The spinless Salpeter equation for a particle of mass 2 in a sum of two powers

In the continuum in three dimensions (ħ = c = 1), H = √(p² + 4) + V(r), with V = r − 0.2/√r. Bound the lowest level E for ℓ = 0, 1 and 2. Gaps are relative to the kinetic energy, without the rest mass.

Bounds are rounded outwards (lower ones down, upper ones up). Gaps and other percentages come from the printed numbers.

Two local substitutes for the root give lower bounds. One is Herbst's inequality, which in the sector ℓ is |p| ≥ C/r with C = 2Γ(ℓ/2 + 1)²/Γ(ℓ/2 + ½)². It's applied after √(p² + 4) ≥ s|p| + 2√(1 − s²) for any s in [0, 1]. The other uses that the square root is operator monotone: for any φ(r), 4 + p² ≥ M = 4 + φ′ + (2ℓ + 2)φ/r − φ², so H ≥ V + √M if M ≥ 0. From above, the root lies below each tangent (4 + p² + μ²)/(2μ), which gives a Schrödinger operator, and Ritz's method can take it exactly in momentum space. All bounds are proved in interval arithmetic. Brackets show the gap to the best bound on the other side.

For ℓ = 0, where the kinetic energy is about 0.559 (uncertified):
- With C = 2/π and s = 0.53, V + 0.53C/r ≥ 0.8914, with its minimum at r ≈ 0.52, and the mass adds about 1.6960, so E ≥ 2.587 (101%).
- φ = 1.4 gives M = 2.8/r + 2.04 and E ≥ 2.918 (41%), tightest at r ≈ 0.70.
- φ = 0.34 + 6.3r/(4 + r²) gives M = 0.68/r + 3.8844 + 18.9/(4 + r²) − 4.284r/(4 + r²) − 52.29r²/(4 + r²)² and E ≥ 3.121 (5.0%), tightest at r ≈ 0.36 and 1.1.
- The best φ solves a Klein–Gordon problem: a validated node count shows 4 + p² ≥ max(3.1406 − V, 0)², so E ≥ 3.1406 (1.5%).
- The nonrelativistic tangent μ = 2 adds 2 to the level of p²/4 + V, at most 1.24958, so E ≤ 3.2496 (19%).
- The tangent μ = 2.55 adds about 2.05931 to the level of p²/5.1 + V, at most 1.12546, so E ≤ 3.1848 (7.9%).
- The radial function e^(−1.8r) has ⟨V⟩ ≈ 0.58111 and ⟨p²⟩ = 3.24, so Jensen's inequality would put its kinetic term below 2.69073. Its momentum density, ∝ p²/(p² + 3.24)⁴, gives about 2.60254, so E ≤ 3.1837 (7.7%).
- Polynomials of 4, 6 and 8 terms times e^(−4r) give E ≤ 3.149141, 3.148843 and 3.148842 (1.1 s).
So 3.1406 ≤ E ≤ 3.148842, a gap of 1.5%. The last Ritz step gained under 0.1% of that.

For ℓ = 1, where the kinetic energy is about 0.775 (uncertified):
- With C = π/2 and s = 0.64, V + 0.64C/r ≥ 1.803, with its minimum at r ≈ 0.95, and the mass adds about 1.5367, so E ≥ 3.339 (57%).
- φ = 1.8 gives M = 7.2/r + 0.76 and E ≥ 3.612 (22%), tightest at r ≈ 1.1.
- φ = 0.17 + 7.2r/(4 + r²) gives M = 0.68/r + 3.9711 + 36/(4 + r²) − 2.448r/(4 + r²) − 66.24r²/(4 + r²)² and E ≥ 3.732 (6.5%), tightest at r ≈ 1.3.
- The best φ gives E ≥ 3.7760 (0.79%).
- The nonrelativistic tangent μ = 2 adds 2 to the level of p²/4 + V, at most 1.93958, so E ≤ 3.9396 (21%).
- The tangent μ = 2.77 adds about 2.10702 to the level of p²/5.54 + V, at most 1.71163, so E ≤ 3.8187 (5.5%).
- The radial function r e^(−2.1r) has ⟨V⟩ ≈ 0.99183 and ⟨p²⟩ = 4.41, so Jensen's inequality would put its kinetic term below 2.90000. Its momentum density, ∝ p⁴/(p² + 4.41)⁶, gives about 2.82278, so E ≤ 3.8147 (5.0%).
- Polynomials of 4, 6 and 8 terms times r e^(−4r) give E ≤ 3.782220, 3.782132 and 3.782131 (1.6 s).
So 3.7760 ≤ E ≤ 3.782131, a gap of 0.79%. The last Ritz step gained under 0.1% of that.

For ℓ = 2, where the kinetic energy is about 0.968 (uncertified):
- With C = 8/π and s = 0.71, V + 0.71C/r ≥ 2.5153, with its minimum at r ≈ 1.3, and the mass adds about 1.4084, so E ≥ 3.923 (39%).
- φ = 2 gives M = 12/r and E ≥ 4.158 (15%), tightest at r ≈ 1.4.
- φ = 0.09 + 8r/(4 + r²) gives M = 0.54/r + 3.9919 + 56/(4 + r²) − 1.44r/(4 + r²) − 80r²/(4 + r²)² and E ≥ 4.226 (7.8%), tightest at r ≈ 1.6.
- The best φ gives E ≥ 4.2962 (0.52%).
- The nonrelativistic tangent μ = 2 adds 2 to the level of p²/4 + V, at most 2.52069, so E ≤ 4.5207 (23%).
- The tangent μ = 2.97 adds about 2.15840 to the level of p²/5.94 + V, at most 2.17948, so E ≤ 4.3379 (4.3%).
- The radial function r² e^(−2.3r) has ⟨V⟩ ≈ 1.35023 and ⟨p²⟩ = 5.29, so Jensen's inequality would put its kinetic term below 3.04796. Its momentum density, ∝ p⁶/(p² + 5.29)⁸, gives about 2.97957, so E ≤ 4.3298 (3.5%).
- Polynomials of 4, 6 and 8 terms times r² e^(−3r) give E ≤ 4.301432, 4.301209 and 4.301195 (1.5 s).
So 4.2962 ≤ E ≤ 4.301195, a gap of 0.52%. The last Ritz step gained 0.28% of that.

The step from ℓ = 0 to ℓ = 1 is therefore between 0.627 and 0.642.